The hyperfine ground state of a metal ion with 12 nuclei

A spin 1/2, S₁, has H = Σ A S₁·I (model values, MHz) with 1 × ⁵¹V (I = 7/2, A = 8), 4 × ¹⁹F (I = 1/2, A = 5), 6 × ¹⁴N (I = 1, A = 2) and 1 × ¹H (I = 1/2, A = −4). Bound the lowest energy E₀.

Bounds are rounded outwards (lower ones down, upper ones up), term by term in the sums for δ. Errors come from the printed bounds.

E₀ is at least the sum of the minima of H's parts, and for spins a ≤ b a dot product lies between −a(b+1) and ab. Nucleus by nucleus, E₀ ≥ −8×(1/2)×(7/2 + 1) − 4×5×(1/2)×(1/2 + 1) − 6×2×(1/2)×(1 + 1) − 4×(1/2)×(1/2) = −46.

Call the groups' total spins S₂ to S₅. A star of bonds has no sign problem, so by Perron–Frobenius the ground state has each at its largest size, K = 7/2 for S₂, 4×1/2 = 2 for S₃, 6×1 = 6 for S₄ and 1/2 for S₅. Lieb–Mattis gives its total spin, S = |7/2 + 2 + 6 − 1/2 − 1/2| = 21/2. The collinear state gives E₀ ≤ −(1/2)×(8×7/2 + 5×2 + 2×6 + 4×1/2) = −26, and group by group E₀ ≥ −8×(1/2)×(7/2 + 1) − 5×(1/2)×(2 + 1) − 2×(1/2)×(6 + 1) − 4×(1/2)×(1/2) = −33.5.

Slice the couplings into nested layers, each with one coupling to a sum of spins S(…):
  3 S₁·S₂ ≥ −3×(1/2)×(7/2 + 1) = −6.75
  3 S₁·S(2,3) ≥ −3×(1/2)×(11/2 + 1) = −9.75
  2 S₁·S(2,3,4) ≥ −2×(1/2)×(23/2 + 1) = −12.5
  −4 S₁·S₅ ≥ −4×(1/2)×(1/2) = −1
So E₀ ≥ −30.

The negative couplings give at least −1, and the positive ones can be treated better. For spin 1/2 and A > 0 the ground state has every group up and the central spin down, mixed with single flip-flops. Its energy is −ΣAK/2 − δ, where the secular equation reads δ = Σ A²K/(2ΣAK + 2δ − A). Here 2ΣAK = 100 and A²K = 8²×7/2 = 224, 5²×2 = 50, 2²×6 = 24. The right side falls with δ, so upper and lower bounds alternate, starting from half the largest A:
  δ ≤ 4 gives δ ≥ 224/100 + 50/103 + 24/106 ≥ 2.24 + 0.485 + 0.226 = 2.951
  δ ≥ 2.951 gives δ ≤ 224/97.902 + 50/100.902 + 24/103.902 ≤ 2.289 + 0.496 + 0.231 = 3.016
  δ ≤ 3.016 gives δ ≥ 224/98.032 + 50/101.032 + 24/104.032 ≥ 2.2849 + 0.4948 + 0.2306 = 3.0103
  δ ≥ 3.0103 gives δ ≤ 224/98.0206 + 50/101.0206 + 24/104.0206 ≤ 2.2853 + 0.495 + 0.2308 = 3.0111
So E₀ ≥ −1 − (100/4 + 3.0111) = −29.0111.

From above, couple spins of sizes a and b to c (a ⊗ b → c), step by step. In a coupled state Sᵢ acts as gᵢS(X) (projection theorem), with g = 1 at first. Joining X to Y adds the energy G times the product S(X)·S(Y), where G = Σ A gᵢgⱼ over the bonds between them:
  Align S(1,5) to 1: g = 1/2, inner bonds −4×0.25 = −1.
  Align S(2,3) to 11/2: g = 4/11 for spin 2 and 7/11 for spin 7/2.
  S(1,5) with S(2,3), 1 ⊗ 11/2 → 9/2: product (24.75 − 2 − 35.75)/2 = −6.5, G = 8×(1/2)×(7/11) + 5×(4/11)×(1/2) = 38/11, energy −247/11; g scales by (2 − 6.5)/24.75 = −2/11 and 13/11.
  S(1,2,3,5) with S₄, 9/2 ⊗ 6 → 21/2: product (120.75 − 24.75 − 42)/2 = 27, G = 2×(−1/11) = −2/11, energy −54/11.
So E₀ ≤ −1 − 247/11 − 54/11 = −312/11, with S = 21/2.

Diagonalizing 13 states certifies −28.995 ≤ E₀ ≤ −28.994 MHz. Measured from the upper end, and relative to the 2.994 that it gains below the collinear state, the errors are 568% for nuclei, 151% for groups, 34% for layers, 0.57% for δ and 21% for the coupled state. At total Sᶻ = 21/2, ⟨Sᶻ⟩ ≈ −0.441 for S₁, 3.429 for S₂, 1.980 for S₃, 5.984 for S₄ and −0.452 for S₅.